Handy–Bessis bounds for the well exp(4x) + 6 exp(3x) + 12 exp(x) + exp(−x) + 2 exp(−2x)

A particle on the whole line has H = ½p² + V, with V = exp(4x) + 6 exp(3x) + 12 exp(x) + exp(−x) + 2 exp(−2x) and ħ = m = 1. Bound the lowest level, E₀.

Bounds, including derived ones, are rounded outwards (lower ones down, upper ones up). Widths come from the printed numbers.

In z = eˣ the potential is z⁴ + 6z³ + 12z + z⁻¹ + 2z⁻², and a prime is d/dx = z d/dz. The lowest state has no node, so μₜ = ∫zᵗψ dx are the moments of a positive measure. For a test function h, (H − E)h = R with
  R = −0.5h″ + (z⁴ + 6z³ + 12z + z⁻¹ + 2z⁻² − E)h.
At E = E₀, ∫Rψ dx = 0. Taking h = zᵗ for any integer t gives
  μₜ₊₄ + 6μₜ₊₃ + 12μₜ₊₁ − [0.5t² + E]μₜ + μₜ₋₁ + 2μₜ₋₂ = 0
With μ₀ = 1, in terms of E, μ₁, μ₋₁, μ₂, μ₋₂ and μ₃,
  μ₄ = E − 12μ₁ − μ₋₁ − 2μ₋₂ − 6μ₃
  μ₋₃ = −6 + 0.25μ₋₁ + 0.5Eμ₋₁ − 3μ₂ − 0.5μ₋₂ − 0.5μ₃
  μ₅ = −1 − 6E + 72.5μ₁ + Eμ₁ + 4μ₋₁ − 12μ₂ + 12μ₋₂ + 36μ₃
  μ₋₄ = 3 − 3μ₁ − 6.125μ₋₁ − 0.25Eμ₋₁ + μ₂ + 1.25μ₋₂ + 0.5Eμ₋₂ + 0.25μ₃

Their Hankel matrix must be positive, also when weighted by z. Where that fails, some h has R > 0, which the integral above forbids at E₀. At E = 17.2,
  h = 4z − 16.2 + 20.8z⁻¹ − 8z⁻² + z⁻³
  h″ = 4z + 20.8z⁻¹ − 32z⁻² + 9z⁻³
  R = 4z⁵ + 7.8z⁴ − 76.4z³ + 164.8z² − 312.2z + 538.24 − 472.36z⁻¹ + 154z⁻² + 11.9z⁻³ − 15z⁻⁴ + 2z⁻⁵
R is positive for z > 0, with minimum 0.14 at z ≈ 0.655. As h > 0 too, the local energy E + R/h exceeds E, and E₀ > 17.2 (Barta).
At E = 18,
  h = 3000z² − 9300z + 9870 − 3850z⁻¹ + 600z⁻² − 30z⁻³ + z⁻⁴
  h″ = 12000z² − 9300z − 3850z⁻¹ + 2400z⁻² − 270z⁻³ + 16z⁻⁴
  R = 3000z⁶ + 8700z⁵ − 45930z⁴ + 91370z³ − 194100z² + 297060z − 227339 + 69701z⁻¹ + 3530z⁻² − 6413z⁻³ + 1144z⁻⁴ − 59z⁻⁵ + 2z⁻⁶
R is positive for z > 0, with minimum 12 at z ≈ 0.615. Also h > 0, so E₀ > 18.
At E = 20.7,
  h = 20000z³ − 100000z² + 191400z − 170820 + 71400z⁻¹ − 13800z⁻² + 1000z⁻³ + z⁻⁵
  h″ = 180000z³ − 400000z² + 191400z + 71400z⁻¹ − 55200z⁻² + 9000z⁻³ + 25z⁻⁵
  R = 20000z⁷ + 20000z⁶ − 408600z⁵ + 1217580z⁴ − 2657520z³ + 5001400z² − 6249320z + 4390174 − 1467299z⁻¹ + 55026z⁻² + 103800z⁻³ − 26588z⁻⁴ + 1966.8z⁻⁵ + z⁻⁶ + 2z⁻⁷
R is positive for z > 0, with minimum 14 at z ≈ 0.421. Here h changes sign at z ≈ 0.322 and 1.23. Kept only where h < 0, so that hR < 0, the test function is a trial state of energy below E, so E₀ < 20.7.
The table has the best bounds found as more moments are used, each with an exactly checked h. Diagonalization guides the search for E. The interval's width is relative to the first excitation energy, E₁ − E₀ ≈ 7.33.

moments | matrix size | E₀ | width | seconds
z⁻³ to z³ | 4 | ≥ 15.3 | — | 0.03
z⁻⁴ to z⁴ | 5 | ≥ 16.0 | — | 0.05
z⁻⁵ to z⁵ | 6 | ≥ 17.3 | — | 0.05
z⁻⁶ to z⁶ | 7 | [18.2, 24.2] | 0.82 | 0.08
z⁻⁷ to z⁷ | 8 | [18.5, 20.3] | 0.25 | 0.08
z⁻⁸ to z⁸ | 9 | [19.12, 19.9] | 0.11 | 0.1
z⁻¹⁰ to z¹⁰ | 11 | [19.323, 19.43] | 0.015 | 0.2
z⁻¹² to z¹² | 13 | [19.3472, 19.358] | 0.0015 | 0.2
z⁻¹⁴ to z¹⁴ | 15 | [19.34958, 19.3506] | 1.4×10⁻⁴ | 0.3
z⁻¹⁶ to z¹⁶ | 17 | [19.349802, 19.34990] | 1.3×10⁻⁵ | 0.4

With moments from z⁻⁸ to z⁸: without the matrix weighted by z, only E₀ ≥ 16.2 is found.

Let E* be the lowest level for V = exp(4x) + 3 exp(3x) + 12 exp(x) + exp(−x) + 2 exp(−2x). With test functions h,
  R = −0.5h″ + (z⁴ + 3z³ + 12z + z⁻¹ + 2z⁻² − E)h
  μₜ₊₄ + 3μₜ₊₃ + 12μₜ₊₁ − [0.5t² + E]μₜ + μₜ₋₁ + 2μₜ₋₂ = 0
  μ₄ = E − 12μ₁ − μ₋₁ − 2μ₋₂ − 3μ₃
  μ₋₃ = −6 + 0.25μ₋₁ + 0.5Eμ₋₁ − 1.5μ₂ − 0.5μ₋₂ − 0.5μ₃
  μ₅ = −1 − 3E + 36.5μ₁ + Eμ₁ + μ₋₁ − 12μ₂ + 6μ₋₂ + 9μ₃
At E = 16.3,
  h = 2z − 10.1 + 16z⁻¹ − 7z⁻² + z⁻³
  h″ = 2z + 16z⁻¹ − 28z⁻² + 9z⁻³
  R = 2z⁵ − 4.1z⁴ − 14.3z³ + 65z² − 174.8z + 361.63 − 358.9z⁻¹ + 135.9z⁻² + 4.2z⁻³ − 13z⁻⁴ + 2z⁻⁵
R is positive for z > 0, with minimum 0.16 at z ≈ 0.680. Also h > 0, so E* > 16.3.
At E = 25,
  h = 5z² − 34z + 100 − 125.6z⁻¹ + 62z⁻² − 13z⁻³ + z⁻⁴
  h″ = 20z² − 34z − 125.6z⁻¹ + 248z⁻² − 117z⁻³ + 16z⁻⁴
  R = 5z⁶ − 19z⁵ − 2z⁴ + 234.4z³ − 857.8z² + 2245z − 4069.2 + 3981.8z⁻¹ − 1755.6z⁻² + 206.3z⁻³ + 78z⁻⁴ − 25z⁻⁵ + 2z⁻⁶
R is positive for z > 0, with minimum 1.4 at z ≈ 1.32. Here h changes sign at z ≈ 0.340 and 1.44, so E* < 25.
Moments from z⁻¹⁶ to z¹⁶ put E* in [18.336382, 18.33652], and E* − E₀ in [−1.013518, −1.013282].